Ground-state bootstrap of coupled anharmonic modes

On the whole of ℝ², with ħ = 1, H = ½(p_x² + p_y²) + V and
  V = −0.5x² + 0.5x⁴ + 0.5y² + y⁴ − 0.5x²y².
Bound the ground energy E₀ on both sides.

Bounds, including derived ones, are rounded outwards (lower ones down, upper ones up). Widths and growth factors come from the printed numbers, and keep two significant digits.

The ground state is invariant under y → −y and x → −x. The partial derivatives of V are
  V_x = 2x³ − xy² − x
  V_y = −x²y + 4y³ + y
Stationarity, ⟨[H, O]⟩ = 0, gives
  O = xp_x: ⟨p_x²⟩ = 2⟨x⁴⟩ − ⟨x²y²⟩ − ⟨x²⟩
  O = yp_y: ⟨p_y²⟩ = −⟨x²y²⟩ + 4⟨y⁴⟩ + ⟨y²⟩
So E₀ = ⟨ε⟩, with ε = 1.5x⁴ − 1.5x²y² + 3y⁴ − x² + y².

Every state has ⟨O†O⟩ ≥ 0, and the ground state also has ⟨O†[H, O]⟩ ≥ 0, as O cannot lower its energy. For O = ∂_x + W, with a polynomial W, these are ⟨P⟩ ≥ 0 and ⟨N⟩ ≥ 0, where
  P = xV_x + W² − W_x, N = ½V_xx − 2WV_x + 0.5|∇W|², and likewise in the other variables.

From below:
  O = ∂_x + 0.6x: P₁ = 2x⁴ − x²y² − 0.64x² − 0.6
  O = ∂_y + 1.3y: P₂ = −x²y² + 4y⁴ + 2.69y² − 1.3
  ε − 0.5P₁ − 0.5P₂ = 0.5x⁴ − 0.5x²y² + y⁴ − 0.68x² − 0.345y² + 0.95
This equals 0.56 + vᵀGv, where the positive pivots of G's Gaussian elimination show that it is a sum of squares:
  v = (y², x², 1), G = [1, −0.25, −0.1725; −0.25, 0.5, −0.34; −0.1725, −0.34, 0.39], pivots ≈ 1.0, 0.44, 0.025
Hence E₀ ≥ 0.56.

From above:
  O = ∂_x + 2.5x: N₃ = −10x⁴ + 5x²y² + 8x² − 0.5y² + 2.625
  O = ∂_y + 2.7y: N₄ = 5.4x²y² − 21.6y⁴ − 0.5x² + 0.6y² + 4.145
  −ε − 0.2N₃ − 0.2N₄ = 0.5x⁴ − 0.58x²y² + 1.32y⁴ − 0.5x² − 1.02y² − 1.354
This equals −1.88 + vᵀGv:
  v = (y², x², 1), G = [1.32, −0.29, −0.51; −0.29, 0.5, −0.25; −0.51, −0.25, 0.526], pivots ≈ 1.3, 0.44, 0.029
Hence E₀ ≤ 1.88.

From below:
  O = ∂_x + 0.402x + 0.48x³ − 0.203xy²: P₅ = 0.2304x⁶ − 0.19488x⁴y² + 0.041209x²y⁴ + 2.38592x⁴ − 1.163212x²y² − 2.278396x² + 0.203y² − 0.402
  O = ∂_x + 0.385x + 0.483x³ − 0.162xy²: N₆ = −1.932x⁶ + 1.614x⁴y² − 0.324x²y⁴ + 0.4758005x⁴ + 0.26375x²y² + 0.013122y⁴ + 4.327865x² − 0.56237y² − 0.4258875
  O = ∂_y + 1.4y − 0.203x²y + 0.648y³: P₇ = 0.041209x⁴y² − 0.263088x²y⁴ + 0.419904y⁶ − 1.5684x²y² + 5.8144y⁴ + 0.203x² + 1.016y² − 1.4
  O = ∂_y + 1.43y − 0.234x²y + 0.638y³: N₈ = −0.468x⁴y² + 3.148x²y⁴ − 5.104y⁶ + 0.027378x⁴ + 2.989636x²y² − 10.884302y⁴ − 0.83462x² + 5.87702y² + 1.52245
  ε − 0.613P₅ − 0.0732N₆ − 0.61P₇ − 0.0504N₈ = 0.0001872x⁶ − 0.00023365x⁴y² + 0.000280163x²y⁴ + 0.00110016y⁶ + 0.0012225922x⁴ − 0.0002111984x²y² + 0.0008242904y⁴ − 0.001908122x² + 0.000764676y² + 1.054869485
This equals 1.0535 + 0.00110016y⁶ + Σ vᵀGv:
  v = (y², x², 1), G = [0.0008242904, −0.0001055992, 0.000382338; −0.0001055992, 0.0012225922, −0.000954061; 0.000382338, −0.000954061, 0.001369485], pivots ≈ 8.2×10⁻⁴, 0.0012, 5.1×10⁻⁴
  v = (xy², x³), G = [0.000280163, −0.000116825; −0.000116825, 0.0001872], pivots ≈ 2.8×10⁻⁴, 1.4×10⁻⁴
Hence E₀ ≥ 1.0535.

Give weight 1 to x and y and weight 2 to each momentum. Both conditions, for all O up to a total weight, and stationarity, for products of two such O, form a semidefinite program in the moments. Its least and greatest ⟨H⟩ bound E₀, and its duals are checked exactly. The width between the bounds is relative to the zero-point energy, E₀ − min V ≈ 1.19.

constraints | free moments | lower | upper | width | seconds
⟨V⟩ with position moments only | 5 | −0.1251 | none | — | 0.02
weight 2, without ⟨O†[H, O]⟩ ≥ 0 | 5 | 0.584 | none | — | 0.04
weight 2 (8 operators) | 5 | 0.584 | 1.757 | 0.99 | 0.04
weight 3 (16 operators) | 10 | 1.0610 | 1.158 | 0.082 | 0.06
weight 4 (30 operators) | 16 | 1.069252 | 1.0725 | 0.0027 | 0.09
weight 5 (50 operators) | 25 | 1.06934231 | 1.069355 | 1.1×10⁻⁵ | 0.2
weight 6 (80 operators) | 35 | 1.06934294 | 1.06934307 | 1.1×10⁻⁷ | 0.7

Trial states give E₀ ≤ 1.0711 (Hartree product) and E₀ ≤ 1.06934296 (44 oscillator states a variable). The bootstrap's upper bound passes the first at weight 5.

With constraints left out at weight 4, each bound's distance from the opposite end of the best interval, [1.06934294, 1.06934296], grows by the factor in brackets:

restriction | lower | upper
no product of two momenta | 1.06879 (×6.1) | 1.0730 (×1.2)
no O above weight 2 mixes variables | 1.0664 (×32) | 1.090 (×6.5)
⟨O†O⟩ only without momenta | 0.619 (×5000) | 1.249 (×57)
⟨O†[H, O]⟩ ≥ 0 only to weight 3, stationarity kept | 1.0610 (×92) | 1.158 (×28)
no O of weight 4 acts on x | 1.0626 (×74) | 1.142 (×23)

The same constraints bound other means. The further columns are uncertified.

mean of | certified at weight 4 | a loose optimum at weight 2, without ⟨O†[H, O]⟩ ≥ 0 | Hartree product state
x² | [0.4788, 0.4866] | 0.86 | 0.48
y² | [0.27088, 0.27175] | 0.39 | 0.27
x²y² | [0.1366, 0.1398] | 0.33 | 0.13
x⁴ | [0.5866, 0.5933] | 0.74 | 0.59
p_x² | [0.5576, 0.5615] | 0.29 | 0.56

The covariance of x² and y² is in [0.0043, 0.0102], so they are correlated. O = x − 0.08x³ + 0.03xy² has zero mean, ⟨O[H, O]⟩ ≤ 0.4095 and ⟨O²⟩ ≥ 0.3991, so E₁ − E₀ ≤ 1.027 (diagonalization gives 1.005). The harmonic approximation min V + ½Σω, with min V ≈ −0.125 and ω ≈ 0.71, 1.41, gives 0.935, which is provably too low.